Frustrating spins 1 on a centred wheel with 6 spokes

All 7 sites have spin s = 1. H = Σ J Sᵢ·Sⱼ over 12 bonds:
J = 1 on 1–7, 2–7, 3–7, 4–7, 5–7, 6–7
J = −1 on 1–2, 1–6, 3–4, 4–5
J = x on 2–3, 5–6
As x rises from 0, bound the first point x* at which the ground state's total spin changes.

Bounds are rounded outwards (lower ones down, upper ones up), and the intercepts and slopes of the states' lines are rounded up. Percentages come from the printed bounds.

Write H = A + xB. For x ≤ 0, Lieb–Mattis applies to the sublattices {1…6} and {7}, of spins 6×1 = 6 and 1, so S = 5. Let E be the lowest energy with S = 5, and F that of the other 7 sectors. Certified diagonalization (<0.1 s) gives, at x = 0:
S | multiplets | energy ≥ | slope ⟨B⟩ ≤
1 | 91 | −7.001 | −1.999
2 | 105 | −8.001 | −1.333
3 | 84 | −9.001 | −0.444
4 | 49 | −10.001 | 0.667
5 | 21 | −11.001 | 2.001
6 | 6 | −5.001 | 2.001
7 | 1 | 1.999 | 2.001
The one sector left out has energy ≥ −6.001.

Split B into solvable pieces:
  S₂·S₃ ≥ −1×(1 + 1) = −2; likewise S₅·S₆
So B ≥ −2×2 = −4. By Weyl, F ≥ −10.001 − 4x while E's state at x = 0 gives E ≤ −10.999 + 2.001x, so x* ≥ 0.998/6.001 ≥ 0.166.

E and F are concave, so they lie above their chords and below their states' lines ⟨A⟩ + x⟨B⟩. The spin holds while one of E's lines is under F's chords, and has changed once one of F's lines is under E's chords. A coarse scan first finds the spin changed at x = 1, so start there.
x = 1: E ≥ −9.001 with line −10.999 + 2.001x, and F ≥ −9.903 (S = 3) with line −8.581 − 1.32x.
  −10.999 + 2.001x minus F's chord is −0.998 at 0 and 0.905 at 1, so x* ≥ 1×0.998/1.903 ≥ 0.52.
  −8.581 − 1.32x minus E's chord is 2.42 at 0 and −0.9 at 1, so x* ≤ 1×2.42/3.32 ≤ 0.73.
x = 0.6: E ≥ −9.801 with line −10.999 + 2.001x, and F ≥ −9.692 (S = 4) with line −9.923 + 0.387x.
  [0, 0.6] is safe: at worst, at 0.6, −9.798 < −9.692.
  −10.999 + 2.001x minus F's chord is −0.1064 at 0.6 and 0.905 at 1, so x* ≥ 0.6 + 0.4×0.1064/1.0114 ≥ 0.642.
  −9.923 + 0.387x minus E's chord is 0.1102 at 0.6 and −0.535 at 1, so x* ≤ 0.6 + 0.4×0.1102/0.6452 ≤ 0.669.
x = 0.68: E ≥ −9.6401 with line −10.9999 + 2.0001x, and F ≥ −9.6619 (S = 4) with line −9.9061 + 0.3594x.
  −10.9999 + 2.0001x minus F's chord is −0.10784 at 0.6 and 0.022068 at 0.68, so x* ≥ 0.6 + 0.08×0.10784/0.129908 ≥ 0.6664.
  −9.9061 + 0.3594x minus E's chord is 0.11054 at 0.6 and −0.021608 at 0.68, so x* ≤ 0.6 + 0.08×0.11054/0.132148 ≤ 0.6670.

So 0.6664 ≤ x* ≤ 0.6670. The width is 0.090% of the lower end, and Weyl's bound reached 25% of that end. To first order in x, S = 4 would cross at (−10.001 + 11.001)/(2.001 − 0.667) ≈ 0.750. Classical spins start to cant near 0.667. Further diagonalization finds a ground state with S = 4 at x = 0.669; S = 3 at x = 1; S = 2 at x = 1.5; S = 1 at x = 2, 3, 5 and 10.